The magnetization curve of the spin-½ Heisenberg asymmetric sawtooth chain

Each cell n ∈ ℤ has spins aₙ and bₙ of length ½ (ħ = 1), and

H = H₀ − h Sᶻ_total, with H₀ = Σₙ [−aₙ·bₙ + 0.25 bₙ·aₙ₊₁ + aₙ·aₙ₊₁].

Bound M, the ground state's Sᶻ per cell, for h ≥ 0.

Bounds on energies, M and h are rounded outwards (lower ones down, upper ones up). Widths come from the printed bounds.

Let e(h) be the ground-state energy per cell. At h = 1.4, the translates of

K = −0.5 a₁·b₁ − 0.5 a₂·b₂ + 0.1 b₁·a₂ + 0.15 b₂·a₃ + 0.6 a₁·a₂ + 0.4 a₂·a₃ − 0.3 aᶻ₁ − 0.7 aᶻ₂ − 0.4 aᶻ₃ − 0.7 bᶻ₁ − 0.7 bᶻ₂

add up to H. The lowest sectors of K begin at −0.709 for total Sᶻ = −½ (10 states), −1.242 for ½ (10), −1.479 for 3/2 (5) and −1.3375 for 5/2 (1). So e(1.4) ≥ −1.479.

Below, L ≤ e comes in the same way from clusters of up to nine spins, with the best added operator that cancels between translates. These are separate certificates, which are not printed, and L(1.4) = −1.423 improves on the bound from K. A matrix-product state with ⟨H₀⟩ ≤ ε and magnetization m (both rounded safely) gives e ≤ U = ε − hm, rounded up. Reversing all spins shows that M ≥ 0 for h > 0. A ground state at h is a trial state at h′, so (h′ − h)M ≤ U(h) − L(h′), and the best h′ on each side gives the last column. A cluster certificate proves M = 1 for h > 1.805.

h | ε | m | U | L | proved M
0 | −0.7123 | 0 | −0.7123 | −0.728 | within ±0.16
0.2 | −0.6871 | 0.215 | −0.7301 | −0.743 | 0.01 to 0.40
0.4 | −0.6251 | 0.427 | −0.7959 | −0.81 | 0.26 to 0.60
0.6 | −0.5712 | 0.5377 | −0.8938 | −0.916 | 0.41 to 0.65
0.8 | −0.5307 | 0.5961 | −1.0075 | −1.034 | 0.49 to 0.69
1 | −0.4885 | 0.6431 | −1.1316 | −1.154 | 0.53 to 0.73
1.2 | −0.4366 | 0.6902 | −1.2648 | −1.281 | 0.58 to 0.79
1.4 | −0.367 | 0.7436 | −1.408 | −1.423 | 0.63 to 0.83
1.6 | −0.262 | 0.8134 | −1.5634 | −1.579 | 0.70 to 0.88
1.8 | 0.01005 | 0.9709 | −1.73757 | −1.73837 | 0.79 to 0.9997
2 | 0.0625 | 1 | −1.9375 | −1.9375 | 1

The trial magnetization rises at every step of this grid until it saturates.

At h = 1, the rows 0.6 and 1.4 give (−0.916 + 1.1316)/0.4 ≤ M ≤ (−1.1316 + 1.423)/0.4. That interval depends on the cluster (a run of sites in the order a₁, b₁, a₂, …) as follows. The row a₁…a₃ beats the −1.479 of K on the same cluster, because K has only simple weights and no other added operator.

best of up to three clusters of each length, by the sum of both L | L(0.6) | L(1.4) | M(1) | width, as a part of saturation | time
a₁b₁a₂ | −1.172 | −1.549 | 0 to 1 | 100% | 0.04 s
a₁…b₂ | −1.14 | −1.54 | 0 to 1 | 100% | 0.05 s
a₁…a₃ | −0.958 | −1.476 | 0.43 to 0.87 | 44% | 0.08 s
a₁…b₃ | −0.947 | −1.473 | 0.46 to 0.86 | 40% | 0.2 s
a₁…a₄ | −0.929 | −1.441 | 0.50 to 0.78 | 28% | 0.3 s
b₁…a₅ | −0.926 | −1.439 | 0.51 to 0.77 | 26% | 0.6 s
first table (up to 9 spins) | −0.916 | −1.423 | 0.53 to 0.73 | 20% | 4 s

The rounded table can't prove an exactly flat plateau, but it limits how wide one can be. A state of magnetization M has ⟨H₀⟩ ≥ L + hM for every row of the first table. To be a ground state it must lie at or below every trial energy, which is possible only between the fields listed here for chosen values of M.

M | ⟨H₀⟩ ≥ | lowest h | highest h
0 | −0.728 | 0 | (−0.6871 + 0.728)/0.215 ≤ 0.20
1/2 | −0.61 | (−0.61 + 0.6871)/(0.5 − 0.215) ≥ 0.27 | (−0.5307 + 0.61)/(0.5961 − 0.5) ≤ 0.83